Lowest energy at 2 flux quanta per cell in a rectangular lattice with plane group p2mm

A spinless charge in the infinite plane has H = (−i∇ − A)² + V, with

V = −0.5 C₁ − 0.5 C₂
C₁ = cos y
C₂ = cos x cos y

The coordinates are the phases bᵢ·r of the cell's reciprocal basis, so ∇² = ∂x² + 2∂y², with energies in units of ħ²b₁²/2m. Reciprocal vectors G = (h, j) have integer entries, and |G|² = h² + 2j². Lengths are in units of 1/b₁. The field B = curl A is uniform, and B times the cell's area is 2π × 2. Bound the bottom E₀ of the spectrum.

Bounds are rounded outwards (lower ones down, upper ones up) unless marked ≈, and the factors exp(−X/2) and √(1 − exp(−X)) below are rounded up. Percentages come from the printed numbers.

The cell's area is 4π²/√2, so B ≈ 0.4501582, and without V the Landau levels are (2n + 1)B. Term by term, V ≥ v = −(0.5×1 + 0.5×1) = −1. Hence E₀ ≥ B + v ≥ −0.550. By the diamagnetic inequality, E₀ is also at least its value with no field, which plane waves put above −0.087. To mix the two, let K = (−i∇ − A)² ≥ B and write H = 0.5K + (0.5K + V). The bracket is at least the bottom of −0.5∇² + V, which plane waves put above −0.181. So E₀ ≥ 0.5B − 0.181 ≥ 0.044, better than either.

Let P project on the lowest Landau level. It turns a wave exp(iG·r) into exp(−X/2) times a unitary, with X = |G|²/2B. These are the waves of V and V²:

wave | G² | sum of coefficients' sizes ≤ | X | exp(−X/2) ≤
C₁ | 2 | 1 | 2.221 | 0.330
C₂ | 3 | 1 | 3.3322 | 0.189
C₃ = cos x | 1 | 1 | 1.111 | 0.574
C₄ = cos 2x | 4 | 1 | 4.44 | 0.109
C₅ = cos 2y | 8 | 1 | 8.89 | 0.012
C₆ = cos x cos 2y | 9 | 1 | 10.0 | 0.007
C₇ = cos 2x cos 2y | 12 | 1 | 13.3 | 0.002

So ‖PVP‖ ≤ 0.5×0.33 + 0.5×0.189 = 0.2595. Each wave leaks out of the level with amplitude √(1 − exp(−X)), so the squared coupling to higher levels is at most (0.5×0.945 + 0.5×0.982)² ≤ 0.929. It's also at most ‖PV²P‖, and
V² = 0.1875 + 0.25 C₃ + 0.0625 C₄ + 0.1875 C₅ + 0.25 C₆ + 0.0625 C₇
makes that at most 0.1875 + 0.25×0.574 + 0.0625×0.109 + 0.1875×0.012 + 0.25×0.007 + 0.0625×0.002 ≤ 0.342. The two blocks of H are at least B − 0.2595 ≥ 0.1906 and 3B + v ≥ 0.3504. The 2×2 matrix with that diagonal and squared coupling 0.342 gives E₀ ≥ −0.320, which is no improvement. From above, the level's Gaussian state damps each wave by exp(−X). Centred at (0, 0)π, where C₁ ≈ 1.000 and C₂ ≈ 1.000, it gives E₀ ≤ 0.379.

The unitaries for (1, 0) and (0, 1) commute up to exp(±2πi × 1/2), so they reduce to 2×2 clock and shift matrices, times phases exp(iθ₁) and exp(iθ₂). Now let P keep N levels. At each θ, Ritz's method gives an upper bound. Any E < (2N + 1)B + v is a lower one if no eigenvalue falls below it on subtracting [PV²P − (PVP)²]/[(2N + 1)B + v − E] (Schur). The best state's energy is stationary in θ, so a grid of half-spacing δ misses it by at most ½Σ|V(G)|(|h| + |j|)²δ² ≈ 1.25δ², an allowance that the lower bounds include.

N | (2N + 1)B + v | E₀ ≥ | E₀ ≤ | width/(B − E₀) | allowance for θ | time
1 | 0.35 | −0.193 | 0.286 | 194% | 0.0095 | 0.2 s
2 | 1.25 | 0.096 | 0.264 | 68% | 0.0011 | 0.5 s
4 | 3.05 | 0.192 | 0.223 | 13% | 0.00012 | 1.7 s
8 | 6.65 | 0.2030 | 0.2053 | 0.93% | 1.3×10⁻⁵ | 2.0 s
32 | 28.26 | 0.203465 | 0.203479 | 0.0057% | 1.3×10⁻⁵ | 8.9 s

So 0.203465 ≤ E₀ ≤ 0.203479, and the lattice lowers the energy by between 0.246679 and 0.246694. The lowest level's upper bound alone finds 67% of the proved 0.246679. At other fields:

flux quanta | B | E₀ | B − E₀
0 | 0 | [−0.087, −0.086] | [0.086, 0.087]
1 | 0.2251 | [0.066, 0.068] | [0.157, 0.160]
2 | 0.4501582 | [0.203465, 0.203479] | [0.246679, 0.246694]
4 | 0.9003 | [0.511, 0.512] | [0.388, 0.390]